Partition function of an Ising spin glass on a 3×3 patch of the triangular lattice

Spins σ = ±1 on sites a to i have H = −ΣJσσ′ over 16 bonds.
J = 1: ab, ad, de, ef, eh, ei, fi, gh, hi
J = −1: ae, bc, be, bf, cf, dg, dh
Bound ln Z at kT = 2.

Bounds are rounded outwards (lower ones down, upper ones up), and the gaps between them come from the printed numbers.

As a trial state, keep only the tree ae, be, cf, dg, ef, ei, gh, hi. Correlations multiply along it, with t = tanh(1/2) = 0.4621, so the other bonds' J⟨σσ⟩ are: ab via e, t²; ad via eihg, t⁵; bc via ef, −t³; bf via e, t²; de via ghi, −t⁴; dh via g, t²; eh via i, t²; fi via e, t². Gibbs–Bogoliubov adds (5t² − t³ − t⁴ + t⁵)/T to 9 ln 2 + 8 ln cosh(1/2), so ln Z ≥ 7.671. Retuning the tree's correlations gives 8.092, with ef moving most, to 0.86.

If a random tree contains each bond with probability ρ, then H is the mean of tree models with couplings J/ρ, and convexity bounds ln Z from above. With the two trees
ab, ad, bc, bf, de, ei, gh, hi
ae, be, cf, dg, dh, ef, eh, fi
equally likely, ln Z ≤ 9 ln 2 + 8 ln cosh(1) ≤ 9.709. Over all 2,080 spanning trees, ρ is the effective resistance: about 0.42 on be, de, ef, eh; 28/65 on bf, dh; 23/52 on ae, ei; about 0.54 on ab, ad, fi, hi; 79/130 on bc, cf, dg, gh. The unrounded values give 9.747.

Any n sites can hold Σρ ≤ n − 1, and within that limit the best ρ evens out |J|/ρ. The densest part is the whole graph, with Σ|J| = 16 for eight tree bonds. So ln Z ≤ 9 ln 2 + 8 ln cosh(1) ≤ 9.709, whatever the signs.

Splitting Z by the relative signs of some spins merges them into one, which feels the sum of their fields. Each line bounds one branch's ln Z with its own best ρ, after any constant ΣJσσ′/T among the merged spins.
d = e: field −b + f − g + i; 1/2 + 8 ln 2 + 4 ln cosh(7/8) + 2 ln cosh(3/4) + ln cosh(1/2) ≤ 8.0502
d = −e: field 2a + b − f − g − 2h − i; −1/2 + 8 ln 2 + 5 ln cosh(11/10) + 2 ln cosh(1) ≤ 8.4725
d = e = c: field −2b − g + i; 1/2 + 7 ln 2 + ln cosh(1) + 4 ln cosh(3/4) + ln cosh(1/2) ≤ 6.939
d = e = −c: field 2f − g + i; 1/2 + 7 ln 2 + 2 ln cosh(1) + 2 ln cosh(3/4) + 2 ln cosh(1/2) ≤ 6.977
d = −e = c: field 2a − 2f − g − 2h − i; −1/2 + 7 ln 2 + 3 ln cosh(7/6) + 3 ln cosh(1) ≤ 7.352
d = −e = −c: field 2a + 2b − g − 2h − i; −1/2 + 7 ln 2 + 2 ln cosh(5/4) + 4 ln cosh(1) ≤ 7.359
d = e = c = h: field −2b + 2i; 1/2 + 6 ln 2 + 3 ln cosh(1) + ln cosh(1/2) ≤ 6.081
d = e = c = −h: field −2b − 2g; 1/2 + 6 ln 2 + 2 ln cosh(1) + 3 ln cosh(1/2) ≤ 5.887
d = e = −c = h: field 2f + 2i; 1/2 + 6 ln 2 + 2 ln cosh(5/4) + 2 ln cosh(1/2) ≤ 6.171
d = e = −c = −h: field 2f − 2g; 1/2 + 6 ln 2 + 2 ln cosh(1) + 3 ln cosh(1/2) ≤ 5.887
d = −e = c = h: field 2a − 2f; −3/2 + 6 ln 2 + 3 ln cosh(1) + ln cosh(1/2) ≤ 4.081
d = −e = c = −h: field 2a − 2f − 2g − 2i; 1/2 + 6 ln 2 + 2 ln cosh(5/4) + 3 ln cosh(1) ≤ 7.232
d = −e = −c = h: field 2a + 2b; −3/2 + 6 ln 2 + 2 ln cosh(5/4) + 2 ln cosh(1/2) ≤ 4.171
d = −e = −c = −h: field 2a + 2b − 2g − 2i; 1/2 + 6 ln 2 + 2 ln cosh(5/4) + 3 ln cosh(1) ≤ 7.232
The table sums Z over these branches and those of further splits, giving each its own retuned tree for the lower bound. The spins are picked greedily for the upper bound, in an untimed search. Gaps are relative to ln Z − 9 ln 2, which by enumeration is 2.101.
spins merged | ln Z ≥ | ln Z ≤ | gap | time
de | 8.185 | 8.977 | 38% | 0.08 s
dec | 8.249 | 8.563 | 15% | 0.1 s
dech | 8.310 | 8.418 | 5.1% | 0.1 s
dechf | 8.329 | 8.368 | 1.9% | 0.2 s
dechfa | 8.339 | 8.340 | 0.048% | 0.05 s

Of eight rings of 3 bonds, ade, bcf and deh are frustrated; of eight rings of 4 bonds, abed, bcfe, dehg and deih are frustrated. Enumeration gives the levels −12 (×4), −8 (×20), −6 (×36), −4 (×48), … and ln Z = 8.339. Bethe's choice ρ = 1 gives 8.160, which the bounds already show to be too low. At other temperatures, without branching, ln Z is bounded as follows.
T | tree ≥ | exact | reweighted ≤
8 | 6.31 | 6.37 | 6.49
4 | 6.59 | 6.76 | 7.20
1 | 13.45 | 13.50 | 16.84
1/2 | 25.38 | 25.39 | 32.70